Is the CCSD density matrix that of any state? Bromoethylene (H₂CCHBr) with C1–C2 at 1.9 Å, (8e, 8o)

The model geometry is planar Cs, with these bond lengths in Å: C1–C2 1.33; C2–Br 1.88; C1–H1 1.09; C1–H2 1.09; C2–H3 1.09. Angles: Br–C2–C1 123°, H1–C1–C2 122°, H2–C1–C2 120°, H3–C2–C1 124°. Dihedral: H1–C1–C2–Br 0°. From there C1–C2 is set to 1.9 Å, the pieces moving rigidly. H is the Coulomb Hamiltonian of 8 electrons in the 8 natural orbitals of a ¹A′ CASSCF/cc-pVDZ solution, with 21 inner orbitals (16 a′, 5 a″) kept full. This finite model is defined by its integrals in double precision, and its lower bounds say nothing about the continuum.

Orbitals (Cs labels; main atomic weights):
1 (a′): σ(C2–H3); H3 1s 40%, C2 2s 34%
2 (a′): σ(C2–Br); Br 4p 55%, C2 2p 33%
3 (a′): σ(C1–C2); C1 2p 37%, C2 2p 37%
4 (a″): π(C1–C2); C1 2p 50%, C2 2p 48%
5 (a″): π*(C1–C2); C1 2p 49%, C2 2p 48%
6 (a′): σ*(C1–C2); C1 2p 34%, C2 2p 23%, C2 2s 21%
7 (a′): σ*(C2–Br); C2 2p 43%, Br 4p 38%
8 (a′): σ*(C2–H3); H3 1s 54%, C2 2p 30%

The determinant Φ with occupations |22220000⟩ lies at −2649.6510 hartree. E is H's lowest singlet eigenvalue, in millihartree (mEh) from there, and −E will be called the correlation energy. Which positivity conditions do the CCSD moments break, and does that take the CCSD energy below E?

Energy bounds are rounded outwards (lower ones down, upper ones up), and the Hartree–Fock, MP2, CCSD and CCSD(T) energies towards E. The bounds' gaps, and the percentages that follow, come from the printed numbers.

⟨H⟩ is linear in the one- and two-electron density matrices (the moments), so its minimum under conditions that every state obeys is a lower bound, here certified in interval arithmetic. The minimizing moments are called the optimum. With annihilators a, occupations n = a†a and their total N, ⟨B†B⟩ ≥ 0 for any linear combination B of monomials aa (D), a†a† (Q) or a†a (G). For aaa (T1) or a†aa (T2), the three-electron terms cancel in ⟨B†B + BB†⟩ ≥ 0. The moments are spin-invariant, and obey the sum rules ⟨X(N − 8)⟩ = ⟨XS_z⟩ = 0 for X = 1 or a†a.

Full CI (924 ¹A′ functions) gives a state Ψ with the leading weights |22220000⟩ 0.800, |22202000⟩ 0.117, |22111100⟩ 0.027, |22020200⟩ 0.015, |20220020⟩ 0.0079, |22002200⟩ 0.0057. Ψ proves E ≤ −170.697 and is numerically exact, so a lower bound's gap to that is its own slack. MP2, CCSD (iterated from the CISD amplitudes) and CCSD(T) are floating-point values for the same H, on the restricted Hartree–Fock solution that Φ relaxes to. Its HOMO–LUMO gap is 0.38 hartree. In mEh from Φ, it lies at −0.332, MP2 at −141.927, CCSD at −167.647 and CCSD(T) at −168.569.

The CCSD moments are symmetrized matrix elements between its left (Λ) and right states. They obey the sum rules and give its energy, but since the two states differ, squares need not be positive. Like the optima, they are uncertified. In this selection, n with no arrow counts both spins, and S is an orbital's spin.
rounded mean of | Ψ | CCSD | DQG+T1+T2 | DQG
n₁ | 1.978 | 1.979 | 1.978 | 1.969
n₂ | 1.966 | 1.967 | 1.965 | 1.958
n₃ | 1.923 | 1.928 | 1.920 | 1.915
n₄ | 1.709 | 1.709 | 1.711 | 1.700
n₅ | 0.290 | 0.289 | 0.288 | 0.294
n₆ | 0.080 | 0.075 | 0.084 | 0.092
n₇ | 0.033 | 0.031 | 0.033 | 0.043
n₈ | 0.021 | 0.021 | 0.022 | 0.029
a†₅↑a†₅↓a₄↓a₄↑ | −0.325 | −0.327 | −0.322 | −0.329
a†₆↑a†₆↓a₃↓a₃↑ | −0.138 | −0.136 | −0.141 | −0.155
a†₇↑a†₇↓a₂↓a₂↑ | −0.098 | −0.098 | −0.098 | −0.111
S₅·S₆ | −0.020 | −0.022 | −0.020 | −0.020
S₃·S₄ | −0.020 | −0.022 | −0.020 | −0.022

An eigenvalue is the least value of a condition's mean square over B with coefficients of norm 1. For the CCSD moments:
condition | eigenvalue | its operator B
D | −0.0014 | 0.74 a₅↓a₅↑ − 0.61 a₆↓a₆↑ + 0.27 a₄↓a₄↑ + …
Q | −0.0014 | 0.73 a†₃↑a†₃↓ − 0.62 a†₄↑a†₄↓ − 0.23 a†₅↑a†₅↓ + …
G | −0.0017 | 0.55 a†₃↑a₆↑ + 0.55 a†₃↓a₆↓ − 0.37 a†₄↑a₅↑ − 0.37 a†₄↓a₅↓ + 0.17 a†₂↑a₇↑ + …
T1 | −0.00028 | 0.58 a₅↓a₅↑a₃↑ − 0.57 a₆↑a₅↓a₄↑ + 0.43 a₆↑a₅↑a₄↓ − 0.22 a₆↓a₆↑a₃↑ − 0.15 a₅↓a₅↑a₁↑ + …
T2 | −0.0040 | 0.48 n₅↓a₄↑ − 0.45 a†₄↓a₅↓a₅↑ + 0.44 n₅↑a₄↑ − 0.31 n₄↓a₄↑ + 0.22 a†₆↑a₅↑a₃↑ + …

CCSD violates D, for example on orbitals 4 [π(C1–C2)] and 5 [π*(C1–C2)]. Take B₁ = a₄↓a₄↑ and B₂ = a₅↓a₅↑.
rounded mean of | Ψ | CCSD
B₁†B₁ = n₄↑n₄↓ | 0.8369 | 0.8368
B₂†B₂ = n₅↑n₅↓ | 0.1275 | 0.1269
B₁†B₂ = a†₄↑a†₄↓a₅↓a₅↑ | −0.3246 | −0.3270
In the last column the cross term's size exceeds the Cauchy–Schwarz limit √(0.8368×0.1269) = 0.3259. For B = 2B₁ + 5B₂, ⟨B†B⟩ = 4×0.8368 + 25×0.1269 − 20×0.3270 = −0.0203, against 0.0431 in Ψ.

CCSD violates Q, for example on orbitals 3 [σ(C1–C2)], 4 [π(C1–C2)] and 5 [π*(C1–C2)]. Take B₁ = a†₅↑a†₅↓, B₂ = a†₄↑a†₄↓ and B₃ = a†₃↑a†₃↓.
rounded mean of | Ψ | CCSD
B₁†B₁ = (1−n₅↑)(1−n₅↓) = 1 − n₅↑ − n₅↓ + n₅↑n₅↓ | 0.8376 | 0.8374
B₂†B₂ = (1−n₄↑)(1−n₄↓) = 1 − n₄↑ − n₄↓ + n₄↑n₄↓ | 0.1282 | 0.1274
B₃†B₃ = (1−n₃↑)(1−n₃↓) = 1 − n₃↑ − n₃↓ + n₃↑n₃↓ | 0.0221 | 0.0194
B₁†B₂ = a₅↓a₅↑a†₄↑a†₄↓ = a†₄↑a†₄↓a₅↓a₅↑ | −0.3246 | −0.3270
B₁†B₃ = a₅↓a₅↑a†₃↑a†₃↓ = a†₃↑a†₃↓a₅↓a₅↑ | −0.0135 | −0.0113
B₂†B₃ = a₄↓a₄↑a†₃↑a†₃↓ = a†₃↑a†₃↓a₄↓a₄↑ | 0.0081 | 0.0082
For B = 2B₁ + 5B₂ − B₃, the last column gives ⟨B†B⟩ = 4×0.8374 + 25×0.1274 + 0.0194 − 20×0.3270 + 4×0.0113 − 10×0.0082 = −0.0228, against 0.0585 in Ψ.

CCSD violates G, for example on orbitals 3 [σ(C1–C2)], 4 [π(C1–C2)], 5 [π*(C1–C2)] and 6 [σ*(C1–C2)]. Take B₁ = a†₆↑a₄↓ and B₂ = a†₃↑a₅↓.
rounded mean of | Ψ | CCSD
B₁†B₁ = n₄↓(1−n₆↑) = n₄↓ − n₄↓n₆↑ | 0.83052 | 0.82629
B₂†B₂ = (1−n₃↑)n₅↓ = n₅↓ − n₃↑n₅↓ | 0.01552 | 0.00848
B₁†B₂ = a†₄↓a₆↑a†₃↑a₅↓ = a†₃↑a†₄↓a₆↑a₅↓ | 0.09159 | 0.08507
In the last column the cross term's size exceeds the Cauchy–Schwarz limit √(0.82629×0.00848) = 0.08371. For B = B₁ − 9B₂, ⟨B†B⟩ = 0.82629 + 81×0.00848 − 18×0.08507 = −0.01809, against 0.43902 in Ψ.

The lower bounds L are:
conditions | L | gap over −E | seconds
DQ | −915.028 | 436% | 0.3
DQG | −192.867 | 13% | 0.5
DQG+T1 | −177.776 | 4.1% | 1.0
DQG+T1+T2 | −171.912 | 0.71% | 6.4
Each comes with an identity ⟨H⟩ − L = a sum of squares, which holds for any moments that obey the sum rules. Split by condition, the certificates found give, in mEh:
certificate | moments | D | Q | G | T1 | T2 | rounding | ⟨H⟩ − L
DQ | Ψ | 336.913 | 407.417 | – | – | – | 0.001 | 744.331
DQ | CCSD | 338.230 | 409.150 | – | – | – | 0.001 | 747.381
DQG | Ψ | 2.849 | 3.133 | 16.188 | – | – | 0.000 | 22.170
DQG | CCSD | 2.507 | 2.922 | 19.791 | – | – | 0.000 | 25.220
DQG+T1 | Ψ | 0.464 | 0.509 | 2.201 | 3.904 | – | 0.001 | 7.079
DQG+T1 | CCSD | −0.066 | −0.061 | 6.401 | 3.855 | – | 0.000 | 10.129
DQG+T1+T2 | Ψ | 0.008 | 0.015 | 0.467 | 0.002 | 0.722 | 0.001 | 1.215
DQG+T1+T2 | CCSD | 0.006 | 0.001 | 2.566 | 0.001 | 1.690 | 0.001 | 4.265

CCSD is at least 3.050 mEh above E (about 1.8% of −E), although no state has its moments. CCSD(T) is at least 2.128 mEh above E (about 1.2% of −E). MP2 is at least 28.770 mEh above E (about 17% of −E).